A particle in a convex octagon

The vertices are A(4, 0), B(7, 0), C(10, 2), D(8, 6), E(2, 6), F(0, 4), G(0, 2) and H(1, 1). Bound the lowest eigenvalue λ of the continuum −∇² with hard walls.

Bounds are rounded outwards (lower ones down, upper ones up), and mean energies are rounded up. Gaps and errors come from the printed bounds.

Each side has a linear function d that vanishes on it, and a point's distance from it is d/|∇d|.

side | function | length | value at (5, 3) | length/distance
AB | d₁ = y | 3 | 3 | 1
BC | d₂ = 3y + 14 − 2x | √13 | 13 | 1
CD | d₃ = 22 − 2x − y | 2√5 | 9 | 10/9
DE | d₄ = 6 − y | 6 | 3 | 2
EF | d₅ = x + 4 − y | 2√2 | 6 | 2/3
FG | d₆ = x | 2 | 5 | 2/5
GH | d₇ = x + y − 2 | √2 | 6 | 1/3
HA | d₈ = x + 3y − 4 | √10 | 10 | 1

The area is S = 48, the perimeter P = 26.483, and the last column adds up to Q = 7.5111. As d₁ + d₄ = 6, the inradius is R ≤ 6/(1 + 1) ≤ 3.000. With j = 2.4048255… the first zero of J₀, the classical inequalities for convex regions give:

name | inequality | bound
Hersch | λ ≥ (π/2R)² | 0.2741
Makai | λ ≥ (πP/4S)² | 0.1877
Faber–Krahn | λ ≥ πj²/S | 0.3785
Pólya–Szegő | λ ≤ j²Q/2S | 0.4525
Pólya | λ ≤ (πP/2S)² | 0.7511

Next, |∇ψ|² = (∂yψ)² + (∂xψ)². The longest chords in these directions are 6×(0, 1) (between B and (7, 6)) and 10×(1, 0) (between G and C). On a chord t×v, the squared derivative along v costs at least π²/t², so λ ≥ π²(1/36 + 1/100) ≥ 0.3728.

Barta's bound is the infimum of −∇²φ/φ for a positive φ. With φ = d₁^0.5 d₂^0.5 d₃^0.7 d₄^0.6 d₅^0.5 d₆^0.6 d₈^0.5 that ratio is

0.25/d₁² + 3.25/d₂² + 1.05/d₃² + 0.24/d₄² + 0.5/d₅² + 0.24/d₆² + 2.5/d₈² − 1.5/(d₁d₂) + 0.7/(d₁d₃) + 0.6/(d₁d₄) + 0.5/(d₁d₅) − 1.5/(d₁d₈) − 0.7/(d₂d₃) + 1.8/(d₂d₄) + 2.5/(d₂d₅) + 1.2/(d₂d₆) − 3.5/(d₂d₈) − 0.84/(d₃d₄) + 0.7/(d₃d₅) + 1.68/(d₃d₆) + 3.5/(d₃d₈) − 0.6/(d₄d₅) + 1.8/(d₄d₈) − 0.6/(d₅d₆) + 1/(d₅d₈) − 0.6/(d₆d₈).

Exact Bernstein coefficients on 14 triangles show it to be at least 0.297. At (4.7, 2.7), where d = (2.7, 12.7, 9.9, 3.3, 6, 4.7, 5.4, 8.8), it is 0.2979. This bound is below Faber–Krahn's.

Crouzeix–Raviart elements prove λ₂ ≥ 0.827, so Temple's bound is mean − variance/(0.827 − mean). The trial states are d₁d₂d₃d₄d₅d₆d₇d₈ times a polynomial. The mean energy and variance below belong to the polynomial that is best for Temple, and Rayleigh's upper bound has its own.

degree | terms | mean | variance | Temple | Rayleigh | gap/Rayleigh | time
0 | 1 | 0.6056 | 0.156 | no bound | 0.6056 | – | 7 ms
1 | 3 | 0.5331 | 0.11229 | 0.1510 | 0.5115 | 70% | 8 ms
2 | 6 | 0.5006 | 0.0973 | 0.2024 | 0.4685 | 57% | 10 ms
4 | 15 | 0.4970 | 0.08453 | 0.2408 | 0.4389 | 45% | 20 ms
6 | 28 | 0.4932 | 0.07514 | 0.2680 | 0.4291 | 38% | 40 ms
8 | 45 | 0.4891 | 0.06633 | 0.2927 | 0.4258 | 31% | 70 ms

Lehmann–Goerisch with 1071 quintic finite-element functions gives 0.4236531 ≤ λ ≤ 0.4236537. Measured from the latter, Temple's error at degree 8 is about 61 times Rayleigh's. At A, with 161.6°, ψ grows as r^1.11, but these polynomials as r².